A wire network of five cells at flux 2/5 per square

· · · · 1
2 2 · 3 3
4 4 5 5 ·
4 4 · · ·

Equal digits mark the unit squares of one cell, and thin wires follow the cells' outlines. With f = 2/5 flux quanta per square, bound the lowest eigenvalue λ of (−i d/ds − a)², where a is the vector potential along a wire and junctions are Kirchhoff. In a superconductor, λ sets the Little–Parks shift of Tc.

Bounds are rounded outwards (lower ones down, upper ones up). Percentages come from the printed bounds.

From the picture's lower left corner, the junctions are at A(4, 3), B(5, 3), C(0, 2), D(2, 2), E(3, 2), F(4, 2), G(2, 1). A ring of length P whose flux is δ from an integer costs at least (2πδ/P)². Share out each wire's kinetic energy among rings:

cells enclosed | wires | P | flux | level | share | share×level ≥
1 | AB AB′ | 4 | 2/5 | π²/25 | 1/4 | 0.0986
2 | CD CD′ | 6 | 4/5 | π²/225 | 1/2 | 0.0219
3 | AB AE BF EF | 6 | 4/5 | π²/225 | 1/2 | 0.0219
4 | CD CG DG | 8 | 8/5 | π²/100 | 1/4 | 0.0246
5 | DE DG EF FG | 6 | 4/5 | π²/225 | 1/4 | 0.0109
2, 4 | CD′ CG DG | 10 | 12/5 | 4π²/625 | 1/4 | 0.0157
3, 5 | AB AE BF DE DG FG | 10 | 8/5 | 4π²/625 | 1/4 | 0.0157
4, 5 | CD CG DE EF FG | 12 | 12/5 | π²/225 | 1/4 | 0.0109
1, 2, 3, 4, 5 | AB′ AE BF CD′ CG DE FG | 20 | 22/5 | π²/625 | 1/4 | 0.0039

No wire's shares may exceed 1 in all, and each wire collects share×level from every ring through it. The phase θ is for later.

wire | cells beside it | ℓ | θ = 2πf∫x dy | share used | cost per probability
AB | 1, 3 | 1 | 0 | 1 | 0.0986 + 0.0219 + 0.0157 = 0.1362
AB′ | 1 | 3 | −4π/5 | 1/2 | 0.0986 + 0.0039 = 0.1025
AE | 3 | 2 | −12π/5 | 1 | 0.0219 + 0.0157 + 0.0039 = 0.0415
BF | 3 | 2 | −4π | 1 | 0.0219 + 0.0157 + 0.0039 = 0.0415
CD | 2, 4 | 2 | 0 | 1 | 0.0219 + 0.0246 + 0.0109 = 0.0574
CD′ | 2 | 4 | −8π/5 | 1 | 0.0219 + 0.0157 + 0.0039 = 0.0415
CG | 4 | 5 | 8π/5 | 1 | 0.0246 + 0.0157 + 0.0109 + 0.0039 = 0.0551
DE | 5 | 1 | 0 | 1 | 0.0109 + 0.0157 + 0.0109 + 0.0039 = 0.0414
DG | 4, 5 | 1 | −8π/5 | 1 | 0.0246 + 0.0109 + 0.0157 + 0.0157 = 0.0669
EF | 3, 5 | 1 | 0 | 1 | 0.0219 + 0.0109 + 0.0109 = 0.0437
FG | 5 | 3 | −16π/5 | 1 | 0.0109 + 0.0157 + 0.0109 + 0.0039 = 0.0414

The cheapest wire bounds the whole, so λ ≥ 0.0414, set by DE and FG. From above, London's trial state has constant modulus. If its phase winds (0, 1, 1, 1, 1) times around the cells, its loop currents 2πj obey Kirchhoff's equations, with lengths as resistances and winding − flux as the source:

4j₁ − j₃ = −2/5
6j₂ − 2j₄ = 1 − 4/5
−j₁ + 6j₃ − j₅ = 1 − 4/5
−2j₂ + 8j₄ − j₅ = 1 − 8/5
−j₃ − j₄ + 6j₅ = 1 − 4/5

Thus j ≈ (−0.09455, 0.01025, 0.02181, −0.06926, 0.02543), and Σj×(right side) ≈ 0.09087. Times 4π², over the total length 25, this gives λ ≤ 0.1435. The windings (0, 1, 1, 2, 1) give the next-lowest value, 0.1453.

Solving on each wire gives an exact count. The levels below k² number Σ⌊kℓ/π⌋ plus the negative pivots of the Hermitian matrix with diagonal Σ cot kℓ and off-diagonals −Σexp(iθ)/sin kℓ.

Here every kℓ is below π, so only the pivots count.

k | pivots, A to G | count
0.3336 | 4.80, 3.78, 1.41, 3.96, 3.99, 1.46, 0.0014 | 0
0.3337 | 4.79, 3.78, 1.41, 3.95, 3.99, 1.45, −0.0033 | 1

The count gives 0.111288 ≤ λ ≤ 0.111356. The rings reach 37% of that upper bound, and London's exceeds it by 29%.

The three methods at this and other fields:

flux f | rings' bound, best shares | λ | London's bound | windings
1/16 | 0.0187 | 0.0366 to 0.0367 | 0.0394 | (0, 0, 0, 0, 0)
1/8 | 0.0529 | 0.0938 to 0.0939 | 0.0980 | (0, 0, 0, 1, 0)
3/16 | 0.0455 | 0.105 to 0.106 | 0.155 | (0, 0, 0, 1, 0)
1/4 | 0.0907 | 0.121 to 0.122 | 0.194 | (0, 1, 1, 1, 0)
3/8 | 0.0512 | 0.107 to 0.108 | 0.130 | (0, 1, 1, 1, 1)
2/5 | 0.0438 | 0.111288 to 0.111356 | 0.144 | (0, 1, 1, 1, 1)
1/2 | 0.0104 | 0.0218 to 0.0219 | 0.104 | (0, 1, 1, 2, 1)